A local average in the hard-core lattice gas on the square lattice with two types of bond

The infinite square lattice has sites A and B in each cell (x,y). With a bare letter meaning cell 0, the bonds of type 1 are the translates of A–A(0,1), A–B and B–B(0,1); those of type 2 are the translates of A–B(−1,0). Each site holds n = 0 or 1 particles. The Boltzmann weight has a factor (1 − nᵢnⱼ) for each bond of type 1, (1/8)^(nᵢnⱼ) for each bond of type 2 and 2^nᵢ for each site. Bound ⟨nᵢ⟩ on site B, averaged over the lattice's symmetries, in any periodic Gibbs state.

Bounds are rounded outwards (lower ones down, upper ones up), and the gaps between them come from the printed numbers.

Averaging over lattice symmetries keeps a state Gibbs. In a Gibbs state any finite set of free sites has Boltzmann probabilities given its boundary (the Dobrushin–Lanford–Ruelle equations), but the boundary's distribution is unknown. So any quantity's average lies between its least and greatest conditional mean, and terms that average to zero by symmetry may be added to it first. The tables give these conditional means, with one boundary state for each distinct row of means, and in each ⟨X⟩ is the wanted average. Boundary states that break an exclusion, or leave the free sites no allowed state, cannot occur and are left out.

Let site 0 = A be free, with the boundary 1 = A(0,1), 2 = A(0,−1), 3 = B, 4 = B(−1,0). Take X = n₀, Y = (n₁ + n₂ + n₃ + n₄)/4 and V = n₄. By symmetry ⟨X⟩ = ⟨Y⟩ and ⟨X⟩ = ⟨V⟩.
boundary | odds 0:1 | X | Y | V | X − (10/13)(X − Y) + (1/17)(X − V) | X − (4/25)(X − Y) − (5/21)(X − V)
0000 | 1:2 | 2/3 | 0 | 0 | 0.193 | 632/1575
0001 | 4:1 | 1/5 | 1/4 | 1 | 423/2210 | 0.398
0010 | 1:0 | 0 | 1/4 | 0 | 0.192 | 0.040
0011 | 1:0 | 0 | 1/2 | 1 | 0.326 | 0.318
0110 | 1:0 | 0 | 1/2 | 0 | 0.385 | 0.080
0111 | 1:0 | 0 | 3/4 | 1 | 0.518 | 0.358
1110 | 1:0 | 0 | 3/4 | 0 | 0.577 | 0.120
1111 | 1:0 | 0 | 1 | 1 | 0.710 | 0.398
X − (10/13)(X − Y) + (1/17)(X − V) is least at 0001, so ⟨X⟩ ≥ 423/2210. X − (4/25)(X − Y) − (5/21)(X − V) is greatest at 0000, so ⟨X⟩ ≤ 632/1575.

Let sites 0 = A and 1 = A(0,1) be free, with the boundary 2 = A(0,−1), 3 = B, 4 = B(−1,0), 5 = A(0,2), 6 = B(0,1), 7 = B(−1,1). Take X = (n₀ + n₁)/2, Y = (n₂ + n₃ + n₄ + n₅ + n₆ + n₇)/6 and V = (n₄ + n₇)/2. By symmetry ⟨X⟩ = ⟨Y⟩ and ⟨X⟩ = ⟨V⟩.
boundary | odds 00:01:10 | X | Y | V | X − (3/5)(X − Y) + (1/10)(X − V) | X − (3/17)(X − Y) + (1/16)(X − V)
000000 | 1:2:2 | 2/5 | 0 | 0 | 1/5 | 241/680
000001 | 4:1:8 | 9/26 | 1/6 | 1/2 | 0.223 | 0.305
000010 | 1:0:2 | 1/3 | 1/6 | 0 | 0.267 | 0.325
000011 | 1:0:2 | 1/3 | 1/3 | 1/2 | 0.317 | 0.323
000110 | 1:0:2 | 1/3 | 1/3 | 0 | 0.367 | 0.354
000111 | 1:0:2 | 1/3 | 1/2 | 1/2 | 0.417 | 0.352
001010 | 4:0:1 | 1/10 | 1/3 | 1/2 | 1/5 | 0.116
001110 | 4:0:1 | 1/10 | 1/2 | 1/2 | 0.300 | 0.146
010100 | 1:0:0 | 0 | 1/3 | 0 | 1/5 | 0.059
010101 | 1:0:0 | 0 | 1/2 | 1/2 | 0.250 | 0.057
100110 | 1:0:0 | 0 | 1/2 | 0 | 0.300 | 0.088
100111 | 1:0:0 | 0 | 2/3 | 1/2 | 0.350 | 0.086
X − (3/5)(X − Y) + (1/10)(X − V) is least at 000000, 001010 and 010100, so ⟨X⟩ ≥ 1/5. X − (3/17)(X − Y) + (1/16)(X − V) is greatest at 000000, so ⟨X⟩ ≤ 241/680.

Using every such identity gives a linear program for the boundary states' probabilities. Each row below adds one set of free sites, which replaces any that it contains. Gaps are relative to |⟨nᵢ⟩|, which is 0.289 at the Monte Carlo estimate.
region added | unknowns | ⟨nᵢ⟩ ≥ | ⟨nᵢ⟩ ≤ | gap | time
each single site | 12 | 0.192 | 0.401 | 72% | <0.01 s
B(−1,0), A | 24 | 0.192 | 0.362 | 59% | <0.01 s
A, B | 38 | 0.196 | 0.339 | 49% | 0.02 s
A, A(0,1) | 57 | 0.209 | 0.335 | 44% | 0.03 s
B(−1,0), A, A(0,1) | 110 | 0.216 | 0.335 | 41% | 0.04 s
A, B, A(0,1) | 168 | 0.249 | 0.335 | 30% | 0.07 s
B(−1,0), A, B(−1,1), A(0,1) | 115 | 0.250 | 0.335 | 29% | 0.04 s
A, B(−1,1), A(0,1), B(0,1), A(0,2) | 187 | 0.258 | 0.335 | 27% | 0.07 s
B(−1,0), A, B(−1,1), A(0,1), B(0,1), A(0,2) | 384 | 0.260 | 0.323 | 22% | 0.3 s
A, B, A(0,1), B(0,1), A(1,1), A(0,2), B(0,2) | 582 | 0.260 | 0.316 | 19% | 1 s

In row 9, the range is [0.029, 0.667] from one region and its own symmetries alone, [0.240, 0.334] with identities between single sites and [0.257, 0.323] with those between pairs. With the weight (1/8)^(nᵢnⱼ) changed to w^(nᵢnⱼ), row 9 gives [0.255, 0.324] at w = 1/15, [0.264, 0.323] at w = 1/5 and [0.271, 0.324] at w = 1/3.